Second-order bounds on the dipole moment μ_y of phenanthridine

Phenanthridine, C₁₃H₉N, has the SMILES c1ccc2c(c1)cnc1ccccc12, whose order numbers its heavy atoms. It is held planar, with these (y, z) in Å: C1 (0.08, −3.51), C2 (1.34, −2.86), C3 (1.43, −1.48), C4 (0.26, −0.68), C5 (−1.00, −1.34), C6 (−1.07, −2.75), C7 (−2.19, −0.53), N8 (−2.21, 0.77), C9 (−1.00, 1.44), C10 (−1.04, 2.85), C11 (0.12, 3.59), C12 (1.37, 2.94), C13 (1.43, 1.56), C14 (0.26, 0.77). Hydrogens lie on the outer bisectors, with C–H = 1.09 Å. Ĥ is the Coulomb Hamiltonian of 8 of its 14 valence π electrons (86 electrons in all are frozen) in 8 orbitals: π₄² π₅² π₆² π₇² of Hartree–Fock (RHF) in 6-31G, and the lowest 4 of the 7 virtual π combinations closest to the STO-3G space. Its rounded integrals define a finite-basis problem, not the continuum one. Energies are in Eh, with totals counted from E(RHF) = −551.795 Eh. The Fock levels are π₄ −0.390, π₅ −0.362, π₆ −0.305, π₇ −0.300, π₈ 0.144 (20% on C7), π₉ 0.166, π₁₀ 0.235 and π₁₁ 0.276 (17% on C14). Percentages are uncertified weights of orbitals on atoms and, below, of vectors in excitations i → a of the RHF determinant (only the largest are listed).

ψ is the lowest of 1764 ¹A′ states (in Cs), and A is the dipole moment μ_y, Σqy over all charges q, about the centre of nuclear charge (in D). Operators are projected on these states. Enclose ⟨A⟩ in ψ with a width quadratic in the error of the trial states φ: the normalized Møller–Plesset wavefunctions through a given order. A sharp floor under the second level may be used. Bounds are rounded outwards. Widths are taken from the printed bounds; other table entries, intermediate steps and diagnostics use unrounded values.

As exceptions, shares of the width and ratios quoted in the text come from the printed numbers. The bound s on the sine of φ's angle to ψ is rounded up.

The one-electron matrix of A has the rounded eigenvalues −4.96, −4.87, −3.87, −2.76, 1.68, 1.77, 4.16, 5.47, and the frozen electrons add 7.67. Filling the unrounded ones from either end with 4 pairs gives A₋ = −25.3 ≤ A ≤ A₊ = 33.9. The second ¹A′ level (29% π₆ → π₈), rounded down, is β = 0.210. A verified Cholesky factorization of Ĥ − β plus a rank-one term proves that only ψ lies below it (this step needs the whole matrix, and is not timed below). Let E and a be the means in φ, r = (Ĥ − E)φ, σ = ‖r‖ and f = (A − a)φ. By Temple and Eckart, the sine of φ's angle to ψ is at most s = σ/√(σ² + (β − E)²).

For x ⊥ φ, subtracting [Ĥ, |x⟩⟨φ| − |φ⟩⟨x|] from A leaves ⟨A⟩ unchanged since ψ is an eigenstate (the hypervirial theorem). In φ, the mean becomes a′ = a − 2⟨r, x⟩ and the spread ρ = ‖f − Kx‖, where K is Ĥ − E projected off φ. Splitting ψ along and across φ then puts ⟨A⟩ between a′ ∓ 2sρ + s²(A∓ − a′ ∓ 2σ‖x‖), and solving Kx ≈ f removes the term linear in s.

Order 4 has E = −0.0585 and σ = 0.01031, so s = 0.01031/√(0.01031² + 0.2685²) ≈ 0.0384. It has a = 2.2592, ‖f‖ = 8.195 and ⟨r, f⟩ = −0.000333. On f, K has mean 0.42577 and root mean square 0.43217, so the best multiple is x = (0.42577/0.43217²) f = 2.28 f, with ρ = 8.195×√(1 − (0.42577/0.43217)²) ≈ 1.41. With x minimizing ρ among m vectors f, Kf, …:
m | ms | ρ | ‖x‖ | a′ | 2sρ | lower | upper
0 | – | 8.19 | 0 | 2.2592 | 0.629 | 1.5 | 3.0
1 | 8 | 1.41 | 18.7 | 2.2607 | 0.108 | 2.11 | 2.42
2 | 22 | 0.595 | 19.7 | 2.2592 | 0.0457 | 2.17 | 2.36
4 | 37 | 0.133 | 20.0 | 2.2581 | 0.0102 | 2.20 | 2.32
8 | 58 | 0.0129 | 20.1 | 2.2583 | 0.000991 | 2.216 | 2.307
16 | 88 | 0.000101 | 20.1 | 2.2583 | 7.79×10⁻⁶ | 2.217 | 2.306

At m = 8 the bounds are 2.2583 − 0.000991 − 0.00147×(27.56 + 0.41) and 2.2583 + 0.000991 + 0.00147×(31.64 + 0.41). The two terms in ρ are then 2.2% of the width, against 84% at m = 0. The last x is 20% π₇ → π₉, 19% π₆ → π₈ and 11% π₇ → π₈, and its largest contributions to a′ − a are −0.0031 (π₆ → π₈), −0.0015 (π₄ → π₁₀) and 0.0014 (π₅ → π₁₁).

Diagonalization gives 2.25859, from which these errors are counted. Each row uses the first m within 15% of its best width, and the last column divides its width by 0.0905, the distance from RHF's 2.1681 to the uncertified true 2.2586 (A₋ or A₊ marks a bound no better than that):
φ | dimension | σ | s | error of a | of the last a′ | width at m = 0 | m used | lower | upper | relative width
RHF | 1 | 0.207 | 0.702 | −0.091 | −0.066 | 57 | 2 | −20 | 26 | 510
order 1 | 153 | 0.0776 | 0.287 | −0.054 | −0.013 | 15 | 4 | −0.5 | 5.4 | 65
order 2 | 1195 | 0.0382 | 0.143 | −0.0091 | −0.0042 | 6.0 | 4 | 1.6 | 3.0 | 15
order 3 | 1747 | 0.0197 | 0.0733 | −0.00015 | −0.0012 | 2.8 | 4 | 2.08 | 2.46 | 4.2
order 4 | 1764 | 0.0103 | 0.0384 | 0.00061 | −0.00033 | 1.5 | 8 | 2.216 | 2.307 | 1.0
order 6 | 1764 | 0.00283 | 0.0106 | 4.7×10⁻⁵ | −2.3×10⁻⁵ | 0.36 | 8 | 2.2552 | 2.2624 | 0.080
order 8 | 1764 | 0.000740 | 0.00276 | −9.9×10⁻⁵ | −1.3×10⁻⁶ | 0.091 | 16 | 2.25838 | 2.25884 | 0.0051

From order 1 to order 8, s falls 100-fold, the plain width 160-fold and the corrected one 13000-fold. The RHF value, 2.168059, is first excluded by order 4, and order 8 proves that correlation in this space raises ⟨A⟩ by 0.09032 to 0.09079 D. ⟨A⟩ is positive, as order 2 is the first to prove. Of the uncertified shift, 0.0905, changes of occupation (chiefly π₆ −0.051, π₇ −0.049, π₈ +0.046, π₉ +0.053 and π₁₀ +0.036) supply 0.0923. The other −0.0018 is off-diagonal, A_pq times the density matrix, with its largest terms from π₄–π₁₀ (2×2.88×(−0.0118) ≈ −0.068), π₅–π₁₁ (2×2.67×0.0122 ≈ 0.065) and π₆–π₈ (2×2.83×(−0.0114) ≈ −0.065).